A gap from dropping squares of the density: one C–N σ bond and two unpaired electrons of triplet cyanonitrene with its C–N3 bond stretched to 1.35 Å

Triplet cyanonitrene (CN₂, SMILES N#C[N], with its heavy atoms numbered from the left), with its C–N3 bond stretched from 1.21 to 1.35 Å. It lies along z. Bond lengths in Å: N1–C 1.21. We keep 4 electrons in 4 localized ROHF/6-31G orbitals of the triplet, and freeze the other 16. Filled in the mean field: 1 = σ(N1–C). Half filled: 2 = px(N3), 3 = py(N3). Empty: 4 = σ*(N1–C).
H = Σ h_pq E_pq + ½ Σ (pq|rs) (E_pq E_rs − δ_qr E_ps), where E_pq = a†_p↑ a_q↑ + a†_p↓ a_q↓. It is defined by these rounded integrals, in millihartree, with h_pq = h_qp and (pq|rs) = (qp|rs) = (rs|pq). Any others are small, and are set to zero.
h11 = −2627, h22 = −1671, h33 = −1671, h44 = −993, h14 = −6
(11|11) = 832, (11|22) = 290, (11|33) = 290, (11|44) = 754, (22|22) = 616, (22|33) = 557, (22|44) = 296, (33|33) = 616, (33|44) = 296, (44|44) = 737
(12|12) = 7, (13|13) = 7, (14|14) = 160, (23|23) = 30, (24|24) = 4, (34|34) = 4
(11|14) = 45, (22|14) = −18, (33|14) = −18, (44|14) = 50
(12|24) = 4, (13|34) = 4

The aim is a proved window on the lowest triplet level of one symmetry, with a gap that comes from an operator below H whose levels can be written down. The exact low levels and their states were computed first, by diagonalization. No proof relies on them, but they were used to pose the problem, and help to choose the symmetry, where to start and when to stop. A ket such as |uudu⟩ is the normalized, spin-adapted configuration with those occupations n1, n2, …, where u and d are single electrons that raise and lower the running spin by ½ (Condon–Shortley phases, creators in orbital order). Numbers are shown rounded, so 0.00 need not be exactly zero, and bounds are rounded outwards. Any number whose inputs aren't all shown comes from unrounded values, and a list of the lowest or largest may stop within a tie.

Setting up
Every term of H conserves the parity of n2 and of n3. E₁ ≤ E₂ ≤ … are the levels of H on the 5 triplet configurations of 4 electrons with n2 odd and n3 odd.
Measure energies from ⟨2uu0|H|2uu0⟩ = 2h11 + h22 + h33 + (11|11) + 2(11|22) + 2(11|33) + (22|33) − (12|12) − (13|13) − (23|23) = −2·2627 − 1671 − 1671 + 832 + 2·290 + 2·290 + 557 − 7 − 7 − 30 = −6091. The mean field of |2uu0⟩, F_pq = h_pq + Σ_r n_r [(pq|rr) − ½(pr|rq)], has F11 = −1222, F22 = −248, F33 = −248 and F44 = 943, with the rest at most 1 in size.
The diagonal energies:
  |2uu0⟩ at 0
  ⟨uudu|H|uudu⟩ = F44 − F11 − (11|44) − ½(12|12) + (13|13) + (1/6)(14|14) + 1.5(23|23) − ⅓(24|24) + (1/6)(34|34) = 943 + 1222 − 754 − ½·7 + 7 + (1/6)·160 + 1.5·30 − ⅓·4 + (1/6)·4 = 1485.5 (σ → σ*)
  ⟨uduu|H|uduu⟩ = F44 − F11 − (11|44) + 1.5(12|12) + ½(14|14) + ½(23|23) − ½(34|34) = 943 + 1222 − 754 + 1.5·7 + ½·160 + ½·30 − ½·4 = 1514.5
  ⟨uuud|H|uuud⟩ = F44 − F11 − (11|44) − ½(12|12) − ½(13|13) + (4/3)(14|14) + (5/6)(24|24) + (5/6)(34|34) = 943 + 1222 − 754 − ½·7 − ½·7 + (4/3)·160 + (5/6)·4 + (5/6)·4 = 1624
  |0uu2⟩ at 3203

A trial state for E₁
Let ψ be the normalized lowest state in a trial space of selected configurations, with the mean μ (an upper bound), the residual r = (H − μ)ψ and the variance σ² = |r|². Select |2uu0⟩. Then μ = 0.0 and σ² = 25670. Adding a configuration f, with residual r and Δ = H_ff − μ, should lower μ by the second-order gain √(Δ²/4 + r²) − Δ/2 ≈ r²/Δ. Each addition cancels its share of σ², but brings new residuals.
Candidates to add:
  |0uu2⟩ (σ² → σ*²): r = 160, Δ = 3203, gain 8.0, share 99.7%
Add it. Then μ = −7.97 and σ² = 73.2. If the first level is E and the second is at least β > μ, then ⟨(H − E)(H − β)⟩ ≥ 0 gives Temple's bound E ≥ μ − σ²/(β − μ), whose last term is the loss.

Dropping every square
For any occupations ν, put ρ_pp = n_p − ν_p and, for p < q, ρ_pq = E_pq + E_qp. With a and b running over these pairs, H = c + Σ u_a ρ_a + W, where W = ½ Σ (a|b) ρ_a ρ_b and u_pq = h_pq + Σ_r [ν_r (pq|rr) − ½(pr|rq)]. Any part of W with a positive definite matrix is a sum of squares and can be dropped, as in Onsager's argument.
Take ν from |2uu0⟩, so that u_pq = F_pq + ½ Σ_r (ν_r − 1)(pr|rq):
  u11 = −1222 + ½(832 − 160) = −886
  u22 = −248 + ½(7 − 4) = −246.5
  u33 = −248 + ½(7 − 4) = −246.5
  u44 = 943 + ½(160 − 737) = 654.5
  u14 = −3.5
There W has the mean ½ Σ (pq|pq)⟨ρ_pq²⟩ = ½·7 + ½·7 + 160 + ½·4 + ½·4 = 171, so c = −171. The matrix (a|b) is positive definite, by an exact check, so W ≥ 0. That leaves the one-electron operator 2094 + Σ u_pq E_pq. Rotating the orbitals within each symmetry to diagonalize u turns its diagonal into −886.0, −246.5, −246.5 and 654.5. The lowest fillings in this sector:
  2110, one triplet: 2094 − 2·886.0 − 246.5 − 246.5 = −171.0
  1111, three triplets: −171.0 + 886.0 + 654.5 = 1369.5
  0112, one triplet: −171.02 + 2·886.0 + 2·654.5 = 2910.0
So E₁ ≥ −172 and E₂ ≥ 1369. With β = 1369, E₁ ≥ −7.9727 − 73.2/1377 = −8.026.

Keeping the Coulomb terms
For a diagonal bound, keep back C = ½κ Σ (pp|qq) ρ_pp ρ_qq − ½η Σ ρ_pp² from W, and borrow ½ε ρ_pq² for each p < q, with ε large enough that the rest is positive definite given Σ ρ_pp = 0. Since ρ_pq is at most m = 2 − |n_p + n_q − 2| in size, H is at least the diagonal B = c + Σ u_pp ρ_pp + C − Σ |u_pq| m − ½ε Σ m². Scan 21 pairs of κ and η. With β for level 2 of B, these rows have the best pair and some others:
  κ = 0 and η = 0: ε = 0, β = 1362.5
  κ = 0.5 and η = 0: ε = 0, β = 1378
  κ = 0.8 and η = 0: ε = 0, β = 1387
  κ = 0.8 and η = 5: ε = 0, β = 1382
  κ = 0.8 and η = 10: ε = 0, β = 1377
  κ = 0.8 and η = 20: ε = 0, β = 1367
  κ = 0.8 and η = 40: ε = 0, β = 1347
With κ = 0.8 and η = 0, an exact check allows ε = 0, and B is lowest in this sector for these occupations:
  2110, one triplet: −171 + 0 + 0 − 7 + 0 = −178
  1111, three triplets: −171 + 1540.5 + 24.4 − 7 + 0 = 1386.9
  0112, one triplet: −171 + 3081 + 97.6 − 7 + 0 = 3001
So E₁ ≥ −178 and E₂ ≥ 1386. With β = 1386, E₁ ≥ −7.9727 − 73.2/1394 = −8.026.
Keeping squares within bonds was also tried, and gives β = 738 (computed), so it isn't used.

Improving the trial state for E₁
Candidates to add:
  |uuud⟩: r = 0.999·3.46 = 3.46, Δ = 1632, gain 0.0073, share 16%
  |uudu⟩: r = −0.999·3.7 − 0.050·4.9 = −3.9, Δ = 1493, gain 0.010, share 21%
  |uduu⟩: r = −0.999·6.4 − 0.050·8.5 = −6.8, Δ = 1522, gain 0.030, share 63%
Add |uuud⟩ and |uduu⟩, the best two of these for the window. Then μ = −8.0128 and σ² = 15.8. So E₁ ≥ −8.0128 − 15.8/1394 = −8.0242. Choosing by gain gives μ = −8.01252, σ² = 17.7, E₁ ≥ −8.0253.

Result
So E₁ lies in [−8.0242, −8.0128], a window of 0.0114. Diagonalization gives E₁ = −8.02347 and E₂ = 1422 (computed).
Temple's loss with each β, for the states with σ² = 73.2 and 15.8:
  no squares kept, β = 1369: 0.053 and 0.011
  Coulomb terms, β = 1386: 0.053 and 0.011
  the exact E₂, β = 1422: 0.051 and 0.011

A second case: 5 electrons in a doublet, with the same Hamiltonian

The aim is a proved window on the lowest doublet level of one symmetry, with a gap that comes from an operator below H whose levels can be written down. Again the exact levels and states were used to pose the problem, and help to choose the symmetry, where to start, which bounds to try or keep and when to stop.

Setting up
Every term of H conserves the parity of n2 and of n3. E₁ ≤ E₂ ≤ … are the levels of H on the 5 doublet configurations of 5 electrons with n2 even and n3 odd.
Measure energies from ⟨22u0|H|22u0⟩ = 2h11 + 2h22 + h33 + (11|11) + (22|22) + 4(11|22) + 2(11|33) + 2(22|33) − 2(12|12) − (13|13) − (23|23) = −2·2627 − 2·1671 − 1671 + 832 + 616 + 4·290 + 2·290 + 2·557 − 2·7 − 7 − 30 = −6016. The mean field of |22u0⟩ has F11 = −935.5, F22 = 60, F33 = 294, F44 = 1237 and F14 = −21.
The diagonal energies:
  |22u0⟩ at 0
  ⟨u2du|H|u2du⟩ = F44 − F11 − (11|44) + 1.5(13|13) + ½(14|14) = 1237 + 935.5 − 754 + 1.5·7 + ½·160 = 1509 (σ → σ*)
  ⟨u2ud|H|u2ud⟩ = F44 − F11 − (11|44) − ½(13|13) + 1.5(14|14) + (34|34) = 1237 + 935.5 − 754 − ½·7 + 1.5·160 + 4 = 1659
  ⟨20u2|H|20u2⟩ = 2F44 − 2F22 + (22|22) + (44|44) − 4(22|44) + 2(24|24) = 2·1237 − 2·60 + 616 + 737 − 4·296 + 2·4 = 2531 (px(N3)² → σ*²)
  |02u2⟩ at 3218

A trial state for E₁
Select |22u0⟩. Then μ = 0.0 and σ² = 26500.
Candidates to add:
  |02u2⟩ (σ² → σ*²): r = 160, Δ = 3218, gain 7.9, share 97%
Add it. Then μ = −7.9 and σ² = 854.

Dropping every square
Take ν from |22u0⟩, so that u_pq = F_pq + ½ Σ_r (ν_r − 1)(pr|rq):
  u11 = −935.5 + ½(832 + 7 − 160) = −596
  u22 = 60 + ½(7 + 616 − 4) = 369.5
  u33 = 294 + ½(7 + 30 − 4) = 310.5
  u44 = 1237 + ½(160 + 4 − 737) = 950.5
  u14 = −21.5
There W has the mean ½ Σ (pq|pq)⟨ρ_pq²⟩ = ½·7 + 160 + ½·30 + 4 + ½·4 = 184.5, so c = −184.5. The matrix (a|b) is positive definite, by an exact check, so W ≥ 0. That leaves the one-electron operator −42 + Σ u_pq E_pq. Rotating the orbitals within each symmetry to diagonalize u turns its diagonal into −596.3, 369.5, 310.5 and 950.8. The lowest fillings in this sector:
  2210, one doublet: −42 − 2·596.3 + 2·369.5 + 310.5 = −185.1
  2012, one doublet: −185.1 − 2·369.5 + 2·950.8 = 977.5
  1211, two doublets: −185.1 + 596.3 + 950.8 = 1362.0
So E₁ ≥ −186 and E₂ ≥ 977. With β = 977, E₁ ≥ −7.936 − 854/985 = −8.81.

Keeping the Coulomb terms
Scan 21 pairs of κ and η. With β for level 2 of B, these rows have the best pair and some others:
  κ = 0 and η = 0: ε = 0, β = 977.5
  κ = 0.5 and η = 0: ε = 0, β = 1334
  κ = 0.8 and η = 0: ε = 0, β = 1343
  κ = 0.8 and η = 5: ε = 0, β = 1338
  κ = 0.8 and η = 10: ε = 0, β = 1333
  κ = 0.8 and η = 20: ε = 0, β = 1323
  κ = 0.8 and η = 40: ε = 0, β = 1303
With κ = 0.8 and η = 0, an exact check allows ε = 0, and B is lowest in this sector for these occupations:
  2210, one doublet: −184.5 + 0 + 0 − 43 + 0 = −227.5
  1211, two doublets: −184.5 + 1546.5 + 24.4 − 43 + 0 = 1343
  2012, one doublet: −184.5 + 1162 + 1217.6 + 0 + 0 = 2195
So E₁ ≥ −228 and E₂ ≥ 1343. With β = 1343, E₁ ≥ −7.936 − 854/1351 = −8.57.
Keeping squares within bonds was also tried, and gives β = −42 (computed), so it isn't used. Treating the lowest few configurations exactly was also tried, and gives β = 1429 in the best try (computed), but the simpler bounds above are kept.

Improving the trial state for E₁
Candidates to add:
  |u2ud⟩: r = 0.999·23 − 0.050·22 = 22, Δ = 1667, gain 0.29, share 57%
  |u2du⟩: r = 0.999·19.1 − 0.050·7.1 = 18.7, Δ = 1517, gain 0.23, share 41%
Add both. Then μ = −8.4201 and σ² = 12.6. So E₁ ≥ −8.42007 − 12.65/1351 = −8.4295.

Result
So E₁ lies in [−8.4295, −8.42], a window of 0.0095. Diagonalization gives E₁ = −8.42505 and E₂ = 1429 (computed).
Temple's loss with each β, for the states with σ² = 854 and 12.65:
  no squares kept, β = 977: 0.87 and 0.013
  Coulomb terms, β = 1343: 0.63 and 0.0094
  the exact E₂, β = 1429: 0.59 and 0.0088